Ground-state positivity for the XY model on a pentagon

Each site has a spin ½ with Pauli matrices X, Y, Z, and a string is a product of these. Without a trial state, bound ⟨O⟩ from below in every ground state, for
  H = 2X₁X₂ + X₁X₅ + X₂X₃ + X₃X₄ + X₄X₅ + Y₁Y₂ + 4Y₁Y₅ + 4Y₂Y₃ + 3Y₃Y₄ + 3Y₄Y₅
    O = −Y₁Y₅

No operator A can lower a ground state's energy E₀, so ⟨A†[H, A]⟩ = ⟨A†(H − E₀)A⟩ ≥ 0. Write Re for the Hermitian part. Squares have nonnegative means in any state. Take
  A₁ = 8X₁ + 7iZ₁Y₅ − iZ₁Y₂
    [H, A₁] = 28Y₁X₂Y₅ − 2Y₁Y₂X₅ + 2Z₁Z₂X₃ − 14Z₁X₄Z₅ − 16iZ₁Y₂ − 6X₁Y₂Y₅ − 54X₁ − 64iZ₁Y₅
    Re(A₁†[H, A₁]) = −864 − 196X₁X₂ − 2X₁X₅ − 2X₂X₃ − 98X₄X₅ − 116Y₁Y₂ − 96Y₂Y₅ − 884Y₁Y₅
  A₂ = 4 + 4Y₁Y₅ + Y₁Y₂ − 2iZ₁X₂Y₅ − iY₁X₄Z₅
    A₂†A₂ = 38 + 32Y₁Y₅ + 8Y₁Y₂ + 8Y₂Y₅ + 16X₁X₂ + 8X₄X₅ + 4X₁X₂X₄X₅
Let W = Re(A₁†[H, A₁]) + 12A₂†A₂, and compare it with O term by term:
operator | coefficient in W | in 500·O
Y₁Y₅ | −884 + 12·32 = −500 | −500
X₁X₂ | −196 + 12·16 = −4 | 0
X₁X₅ | −2 | 0
X₂X₃ | −2 | 0
X₄X₅ | −98 + 12·8 = −2 | 0
Y₁Y₂ | −116 + 12·8 = −20 | 0
Y₂Y₅ | −96 + 12·8 = 0 | 0
X₁X₂X₄X₅ | 12·4 = 48 | 0
1 | −864 + 12·38 = −408 | 0
So 500·O = W + 408 + 4X₁X₂ + 2X₁X₅ + 2X₂X₃ + 2X₄X₅ + 20Y₁Y₂ − 48X₁X₂X₄X₅. As ⟨W⟩ ≥ 0 and no string's mean exceeds 1 in size, ⟨O⟩ ≥ (408 − 4 − 2 − 2 − 2 − 20 − 48)/500 = 0.66.

Numerically (uncertified) the least mean is 0.960, of which the bound proves 69%.